Lowest energy at 6 flux quanta per cell in a rectangular lattice with plane group p2gg

A spinless charge in the infinite plane has H = (−i∇ − A)² + V, with

V = −0.8 C₁ + 0.6 C₂
C₁ = cos x cos y
C₂ = sin 2x sin y

The coordinates are the phases bᵢ·r of the cell's reciprocal basis, so ∇² = ∂x² + 0.75∂y², with energies in units of ħ²b₁²/2m. Reciprocal vectors G = (h, j) have integer entries, and |G|² = h² + 0.75j². Lengths are in units of 1/b₁. The field B = curl A is uniform, and B times the cell's area is 2π × 6. Bound the bottom E₀ of the spectrum.

Bounds are rounded outwards (lower ones down, upper ones up) unless marked ≈, and the factors exp(−X/2) and √(1 − exp(−X)) below are rounded up. Percentages come from the printed numbers.

The cell's area is 4π²/√0.75, so B ≈ 0.8269933, and without V the Landau levels are (2n + 1)B. Term by term V ≥ −(0.8×1 + 0.6×1) = −1.4, and subdividing the cell proves V ≥ v = −0.867. Hence E₀ ≥ B + v ≥ −0.041. By the diamagnetic inequality, E₀ is also at least its value with no field, which plane waves put above −0.108. To mix the two, let K = (−i∇ − A)² ≥ B and write H = 0.8K + (0.2K + V). The bracket is at least the bottom of −0.2∇² + V, which plane waves put above −0.375. So E₀ ≥ 0.8B − 0.375 ≥ 0.286, better than either.

Let P project on the lowest Landau level. It turns a wave exp(iG·r) into exp(−X/2) times a unitary, with X = |G|²/2B. These are the waves of V and V²:

wave | G² | sum of coefficients' sizes ≤ | X | exp(−X/2) ≤
C₁ | 1.75 | 1 | 1.05805 | 0.590
C₂ | 4.75 | 1 | 2.872 | 0.238
C₃ = cos 2y | 3 | 1 | 1.814 | 0.404
C₄ = cos 2x | 4 | 1 | 2.42 | 0.299
C₅ = sin x sin 2y | 4 | 1 | 2.42 | 0.299
C₆ = cos 2x cos 2y | 7 | 1 | 4.23 | 0.121
C₇ = sin 3x sin 2y | 12 | 1 | 7.26 | 0.027
C₈ = cos 4x | 16 | 1 | 9.67 | 0.008
C₉ = cos 4x cos 2y | 19 | 1 | 11.5 | 0.004

So ‖PVP‖ ≤ 0.8×0.59 + 0.6×0.238 = 0.6148. Each wave leaks out of the level with amplitude √(1 − exp(−X)), so the squared coupling to higher levels is at most (0.8×0.809 + 0.6×0.972)² ≤ 1.514. It's also at most ‖PV²P‖, and
V² = 0.25 + 0.07 C₃ + 0.16 C₄ − 0.24 C₅ + 0.16 C₆ − 0.24 C₇ − 0.09 C₈ + 0.09 C₉
makes that at most 0.25 + 0.07×0.404 + 0.16×0.299 + 0.24×0.299 + 0.16×0.121 + 0.24×0.027 + 0.09×0.008 + 0.09×0.004 ≤ 0.425. The two blocks of H are at least B − 0.6148 ≥ 0.2121 and 3B + v ≥ 1.6139. The 2×2 matrix with that diagonal and squared coupling 0.425 gives E₀ ≥ −0.045, which is no improvement. From above, the level's Gaussian state damps each wave by exp(−X). Centred at (0, 0)π, where C₁ ≈ 1.00 and C₂ ≈ 0, it gives E₀ ≤ 0.550.

The unitaries for (1, 0) and (0, 1) commute up to exp(±2πi × 1/6), so they reduce to 6×6 clock and shift matrices, times phases exp(iθ₁) and exp(iθ₂). Now let P keep N levels. At each θ, Ritz's method gives an upper bound. Any E < (2N + 1)B + v is a lower one if no eigenvalue falls below it on subtracting [PV²P − (PVP)²]/[(2N + 1)B + v − E] (Schur). The best state's energy is stationary in θ, so a grid of half-spacing δ misses it by at most ½Σ|V(G)|(|h| + |j|)²δ² ≈ 4.30δ², an allowance that the lower bounds include.

N | (2N + 1)B + v | E₀ ≥ | E₀ ≤ | width/(B − E₀) | allowance for θ | time
1 | 1.61 | 0.361 | 0.488 | 33% | 0.0036 | 0.3 s
2 | 3.27 | 0.423 | 0.465 | 11% | 0.00040 | 0.8 s
4 | 6.58 | 0.4390 | 0.4445 | 1.4% | 4.5×10⁻⁵ | 1.2 s
8 | 13.19 | 0.44046 | 0.44063 | 0.044% | 4.5×10⁻⁵ | 2.4 s
14 | 23.12 | 0.440483 | 0.440530 | 0.012% | 4.5×10⁻⁵ | 5.3 s

So 0.440483 ≤ E₀ ≤ 0.440530, and the lattice lowers the energy by between 0.386463 and 0.386511. The lowest level's upper bound alone finds 88% of the proved 0.386463. At other fields:

flux quanta | B | E₀ | B − E₀
0 | 0 | [−0.108, −0.107] | [0.107, 0.108]
3 | 0.4135 | [0.146, 0.149] | [0.264, 0.268]
6 | 0.8269933 | [0.440483, 0.440530] | [0.386463, 0.386511]
12 | 1.65399 | [1.119, 1.121] | [0.532, 0.535]